Li²⁺ in a spherical cavity with a screening cloud and a Neumann wall: local-energy bounds

In atomic units, H = −½∇² − 3/r + 3 − r² acts in the 3D continuum region r < 1, with ∂ψ/∂r = 0 at r = 1. The terms after the first two are the potential of a uniform cloud of charge −2 that fills the ball. Bound E, the lowest level with ℓ = 1, from both sides. Levels are counted within that sector.

Bounds are rounded outwards (lower ones down, upper ones up). Gaps come from the printed numbers.

Put r = x and write the radial function as r f(x). On 0 < x < 1,
  Hf = [−x f″ − 4f′ − (6 − 6x + 2x³)f]/(2x).
The boundary condition is f′(1) = −f(1). If f > 0 inside, E lies between the extremes of the local energy e = Hf/f (Barta). For e to stay finite, f needs f′(0) = −(3/2)f(0) (the cusp).

For f = a₀ + a₁x + a₂x² that means 3a₀ + 2a₁ = 0 and a₀ + 2a₁ + 3a₂ = 0, so f = 6 − 9x + 4x². Then e = (25 − 39x + 6x² + 9x³ − 4x⁴)/(6 − 9x + 4x²), which is least at x = 1 and greatest at x = 0, so −3 ≤ E ≤ 25/6.

Degree 4 allows:
  f = 10 − 15x + 14x² − 8x³ + 2x⁴,
  f′ = −15 + 28x − 24x² + 8x³,
  f″ = 28 − 48x + 24x²,
  2x·Hf = 10x − 30x² + 56x³ − 30x⁴ − 16x⁵ + 16x⁶ − 4x⁷,
  e = (5 − 15x + 28x² − 15x³ − 8x⁴ + 8x⁵ − 2x⁶)/(10 − 15x + 14x² − 8x³ + 2x⁴).
Expand both polynomials in x^j(1 − x)^(6 − j):
j | numerator | denominator | ratio
0 | 5 | 10 | 0.500
1 | 15 | 45 | 0.333
2 | 28 | 89 | 0.315
3 | 47 | 98 | 0.480
4 | 40 | 62 | 0.645
5 | 14 | 21 | 0.667
6 | 1 | 3 | 0.333
The denominators are positive, so f has no other zero and e is a weighted mean of the ratios. Rows 2 and 5, rounded outwards, prove 0.314 ≤ E ≤ 0.667. Subdivision sharpens that to 0.333 ≤ E ≤ 0.563, with e least at x = 1.

Degree 6 does better:
  f = 924 − 1386x + 1295x² − 819x³ + 347x⁴ − 99x⁵ + 14x⁶,
  f′ = −1386 + 2590x − 2457x² + 1388x³ − 495x⁴ + 84x⁵,
  f″ = 2590 − 4914x + 4164x² − 1980x³ + 420x⁴,
  2x·Hf = 910x − 1344x² + 1120x³ − 264x⁴ − 670x⁵ + 960x⁶ − 610x⁷ + 198x⁸ − 28x⁹,
  e = (455 − 672x + 560x² − 132x³ − 335x⁴ + 480x⁵ − 305x⁶ + 99x⁷ − 14x⁸)/(924 − 1386x + 1295x² − 819x³ + 347x⁴ − 99x⁵ + 14x⁶).
Expand both polynomials in x^j(1 − x)^(8 − j):
j | numerator | denominator | ratio
0 | 455 | 924 | 0.49242
1 | 2968 | 6006 | 0.49417
2 | 8596 | 17465 | 0.49218
3 | 14596 | 29589 | 0.49329
4 | 15735 | 31847 | 0.49408
5 | 10980 | 22233 | 0.49386
6 | 4833 | 9800 | 0.49316
7 | 1225 | 2484 | 0.49316
8 | 136 | 276 | 0.49275
Rows 2 and 1, rounded outwards, prove 0.49218 ≤ E ≤ 0.49418. Subdivision sharpens that to 0.49242 ≤ E ≤ 0.49355, with e least at x = 0.

The next level in the sector is Δ ≈ 13.2 higher. Polynomials fitted to flatten e about a numerical solution's energy, checked exactly, give:
degree | lower | upper | gap/Δ | seconds
4 | 0.40 | 0.58 | 0.014 | 0.008
6 | 0.49303 | 0.49337 | 2.6e-5 | 0.01
8 | 0.493193 | 0.493220 | 2.0e-6 | 0.02
10 | 0.49320631 | 0.49320644 | 9.8e-9 | 0.02

At E ≈ 0.4932 the eigenfunction's series begins 1 − 1.5x + 1.40x² − 0.885x³ + 0.369x⁴ − 0.0913x⁵, and f/924 begins 1 − 1.5x + 1.40x² − 0.886x³ + 0.376x⁴ − 0.107x⁵. The printed f of degree 6 has ⟨r⟩ ≈ 0.7816, against 0.7816 for the eigenfunction (both uncertified). Its bounds are 8.6e-5 Δ apart, while its mean energy agrees with E to 1e-8 Δ.

The sector's lowest level of H + g/r is concave in g, with slope ⟨1/r⟩. Local-energy bounds put it above 0.63023 at g = 0.1, above 0.35585 at g = −0.1 and below 0.49321 at g = 0. The two chords give 1.3702 ≤ ⟨1/r⟩ ≤ 1.3736.